The order of the low levels of LiH₂³⁺ (isosceles triangle with apex angle 120°, R = 1.25 bohr)

Two electrons move in the continuum around fixed nuclei: Li and H(2) are each a distance R from H(1), at an angle of 120°, where R = 1.25. In atomic units Ĥ = h₁ + h₂ + 1/r₁₂, with h = −∇²/2 − 3/r_Li − 1/r_H(1) − 1/r_H(2). Energies omit the nuclear repulsion, 1/1.25 + 3/1.25 + 3/2.165 ≈ 4.586. The point group is Cs, with Li at (0.66, 0, 0), H(1) at (−0.52, −0.41, 0) and H(2) at (−1.46, 0.41, 0). Levels are numbered 1¹A′, 2¹A′, … in each sector. How much of their order can be proved?

Bounds are rounded outwards (lower ones down, upper ones up). Gaps come from the printed numbers.

The states of h below −0.63 are counted by the eigenvalues above 1 of its Birman–Schwinger kernel. Expanding that in 1950 Sturmians, with a bound on the rest, shows that eigenvalue number 30 is at most 0.973, so there are only 29: 19×a′ + 10×a″. Gaussian orbitals |i⟩ approximate those, and 8×a′ + 3×a″ more allow for correlation. Bounds on their residuals prove h ≥ Σ eᵢ|i⟩⟨i| − 0.63(1 − P), where P projects on all 40. These are the main ones used below, with their radius about the centre of charge, their mean inverse distance from each kind of centre (which shows where they sit) and their e:

orbital | √⟨r²⟩ | ⟨1/r_Li⟩ | ⟨1/r_H(1)⟩ | ⟨1/r_H(2)⟩ | e
1a′ | 0.844 | 2.98 | 0.84 | 0.47 | −5.792
2a′ | 1.24 | 0.86 | 1.41 | 0.95 | −3.077
3a′ | 1.56 | 0.79 | 0.78 | 0.63 | −2.266
1a″ | 1.57 | 0.83 | 0.69 | 0.48 | −2.185
4a′ | 2.1 | 0.80 | 0.53 | 0.40 | −1.917
5a′ | 2.0 | 0.70 | 0.65 | 0.93 | −1.747

Without repulsion a configuration has its bare energy, the sum of its e. A state with an electron outside P is only known to lie above −5.792 − 0.63 = −6.422, a ceiling on every bound from these orbitals. Bazley's projection restores part of the repulsion: by Cauchy–Schwarz, 1/r₁₂ is at least the operator that is (Q r₁₂ Q)⁻¹ on a set Q of configurations and 0 elsewhere, so that replacement lowers every level. Here Q holds all 1600 products, and the true Ĥ in the same space gives upper bounds (31 s). Each gap is relative to the level's distance below the one-electron ion at −5.784.

level | leading configuration (uncertified) | its bare energy | lower | upper | gap
1¹A′ | (1a′)² 96% | −5.792 − 5.792 = −11.584 | −10.014 | −9.864 | 3.7%
1³A′ | 1a′ 2a′ 97% | −5.792 − 3.077 = −8.869 | −8.208 | −8.188 | 0.83%
2¹A′ | 1a′ 2a′ 91% | −5.792 − 3.077 = −8.869 | −8.098 | −8.051 | 2.1%
2³A′ | 1a′ 3a′ 94% | −5.792 − 2.266 = −8.058 | −7.403 | −7.384 | 1.2%
3¹A′ | 1a′ 3a′ 89% | −5.792 − 2.266 = −8.058 | −7.349 | −7.318 | 2.0%
1³A″ | 1a′ 1a″ 94% | −5.792 − 2.185 = −7.977 | −7.299 | −7.280 | 1.3%
1¹A″ | 1a′ 1a″ 89% | −5.792 − 2.185 = −7.977 | −7.243 | −7.214 | 2.0%
3³A′ | 1a′ 4a′ 92% | −5.792 − 1.917 = −7.709 | −7.105 | −7.082 | 1.8%
4¹A′ | 1a′ 4a′ 85% | −5.792 − 1.917 = −7.709 | −7.050 | −7.006 | 3.6%
4³A′ | 1a′ 5a′ 91% | −5.792 − 1.747 = −7.539 | −7.004 | −6.977 | 2.3%
5¹A′ | 1a′ 5a′ 84% | −5.792 − 1.747 = −7.539 | −6.940 | −6.887 | 4.8%

The same calculation puts every other level at −6.741 or above, so exactly 6·1 + 5·3 = 21 states lie lower, counting each level's spin and spatial degeneracy. The proved order is 1¹A′ < 1³A′ < 2¹A′ < 2³A′ < 3¹A′ < 1³A″ < 1¹A″ < 3³A′ < 4¹A′ < 4³A′ < 5¹A′.

Separate Temple–Lehmann bounds with correlated Gaussians narrow 1¹A′ to [−9.8751900, −9.8751714], 1³A′ to [−8.190069, −8.189912] and 2¹A′ to [−8.05691, −8.05638].

Where one configuration makes up at least half of both a triplet and a singlet of the same symmetry, the best of these enclosures test Hund's rule. The means are those of the pure configuration in each spin:

configuration | levels | ⟨r₁₂⟩ | ⟨1/r₁₂⟩ | singlet − triplet | lower level
1a′ 2a′ | 1³A′, 2¹A′ | 1.65, 1.54 | 0.702, 0.877 | [0.133002, 0.133689] | triplet
1a′ 3a′ | 2³A′, 3¹A′ | 1.67, 1.58 | 0.714, 0.831 | [0.035, 0.085] | triplet
1a′ 1a″ | 1³A″, 1¹A″ | 1.61, 1.50 | 0.742, 0.871 | [0.037, 0.085] | triplet
1a′ 4a′ | 3³A′, 4¹A′ | 1.83, 1.77 | 0.662, 0.793 | [0.032, 0.099] | triplet
1a′ 5a′ | 4³A′, 5¹A′ | 2.18, 2.14 | 0.570, 0.676 | [0.037, 0.117] | triplet